The vertical singlet–triplet gap of sydnone, by partitioning

Sydnone, C₂H₂N₂O₂, is the planar ring O–N–NH–CH–C(O), numbered 1 to 5 in that order, with O6 on C5. The ring atoms lie on a circle in the yz plane, with z pointing from its centre to O1 and numbers increasing from +z towards +y, and outside bonds are radial. It has O1–N2 = 1.35, N2–N3 = 1.29, N3–C4 = 1.34, C4–C5 = 1.45, C5–O1 = 1.41, C5–O6 = 1.20, N–H = 1.01 and C–H = 1.09 Å. Ĥ is the Coulomb Hamiltonian of 8 π electrons (36 more are frozen) in 6 orbitals: π₁² π₂² π₃² π₄² of Hartree–Fock (RHF) in cc-pVDZ, and the 2 virtual π combinations closest to the STO-3G space. Its rounded integrals define a finite-basis problem, not the continuum one. Energies are in mEh, with totals counted from E(RHF) = −335.411 Eh. The Fock levels are π₁ −725 (32% on O1), π₂ −573 (38% on N3), π₃ −521 (41% on O6), π₄ −320 (42% on C4), π₅ 133 (35% on N2) and π₆ 311 (52% on C5). Percentages are uncertified weights of orbitals on atoms and, below, of vectors in excitations i → a of the RHF determinant (only the largest are listed). The active orbitals are then relaxed to minimize the mean energy of the two states below (CASSCF), and keep their names.

Bound G = E(triplet) − E(singlet) between the lowest states of each spin in these orbitals (labels in Cs), from growing sets of perturbatively selected configurations. Bounds are rounded outwards. Widths are taken from the printed bounds; other table entries, intermediate steps and diagnostics use unrounded values.

As an exception, the bounds on G come from the printed bounds on the two energies. The Ritz bound U is rounded up.

Each set starts from the heaviest configuration in its spin's lowest state, as found by an untimed diagonalization. The kept configurations give a Ritz bound U, with residual r. Replacing Ĥ's block among the others by anything smaller gives a lower bound, as a small Schur complement. Two choices are a flat floor q, and a scaled diagonal U + κ(D − U), with D each configuration's mean energy. The best q and κ are found from that whole block, and proved by Cholesky factorizations. For small r, the scaled bound is usually about U − e₂/κ, where e₂ = Σr²/(D − U) is the second-order correction.

The singlet (105 ¹A′ states) starts from RHF's occupations. Its largest second-order terms are 24.9 (π₄² → π₅²), 6.03 (π₃² → π₆²) and 5.39 (π₂² → π₅²). With a residual norm of 240.06 and q = 145, the flat bound is 74.97 − √(70.03² + 240.06²) ≈ −175.1.
kept | ms | U | ‖r‖ | q | flat bound | e₂ | κ | scaled bound | state that limits κ
1 | 6 | 5.0 | 240 | 145 | −175.1 | 71.0 | 0.33 | −130.9 | 36% π₄ → π₅
3 | 5 | −22.2 | 210 | 174 | −156.4 | 43.2 | 0.39 | −112.4 | 20% π₃ → π₅
7 | 5 | −36.6 | 173 | 204 | −129.0 | 28.0 | 0.47 | −91.3 | 23% π₃ → π₅
15 | 5 | −50.0 | 138 | 345 | −96.9 | 15.5 | 0.58 | −77.2 | 27% π₂ π₃ → π₅²
28 | 5 | −60.2 | 102 | 473 | −81.0 | 7.00 | 0.64 | −71.8 | 11% π₁ π₃ π₄ → π₅² π₆
47 | 7 | −67.4 | 39.2 | 836 | −69.3 | 0.859 | 0.69 | −68.8 | 14% π₁ π₃ π₄ → π₅² π₆
With 28 kept, the scaled bound is 3.5 under the uncertified −68.341, and the flat one 13. Plain U − e₂ is no bound: with 1 kept it gives −66.0, above that −68.341.

The triplet (105 ³A′ states) starts from π₄ → π₅. Its largest second-order terms are 7.89 (π₃ π₄ → π₅ π₆), 6.39 (π₃ → π₅) and 6.29 (π₃² π₄ → π₅ π₆²). With a residual norm of 204.58 and q = 208, the flat bound is 138.41 − √(69.59² + 204.58²) ≈ −77.7.
kept | ms | U | ‖r‖ | q | flat bound | e₂ | κ | scaled bound | state that limits κ
1 | 4 | 68.9 | 205 | 208 | −77.7 | 61.4 | 0.36 | −41.3 | 45% π₃ → π₅
3 | 5 | 55.2 | 188 | 240 | −64.6 | 40.5 | 0.46 | −20.5 | 41% π₂ → π₅
7 | 4 | 48.4 | 179 | 373 | −31.9 | 33.1 | 0.54 | −6.7 | 20% π₃ → π₆
17 | 5 | 28.3 | 125 | 423 | −9.5 | 14.7 | 0.60 | 3.9 | 25% π₃ π₄ → π₅²
30 | 5 | 17.7 | 74.7 | 476 | 4.9 | 4.34 | 0.66 | 10.8 | 20% π₂ → π₆
47 | 6 | 14.5 | 43.0 | 486 | 10.0 | 1.38 | 0.69 | 12.3 | 23% π₁ → π₆
With 30 kept, the scaled bound is 2.1 under the uncertified 12.916, and the flat one 8.0. Plain U − e₂ is no bound: with 3 kept it gives 14.7, above that 12.916. Ignoring the signs outside the kept 30, as Gershgorin's discs do, would cut κ from 0.66 to −0.005.

Row by row, with the better lower bound, G lies in [−46.3, 199.8], [1.7, 167.6], [29.9, 139.7], [53.9, 105.5], [71.0, 89.5] and [79.7, 83.3]. The last is [2.168, 2.267] eV, with a width of 4.4% of the uncertified |G| = 81.26 mEh. In this space the singlet is lower, as row 2 is the first to show.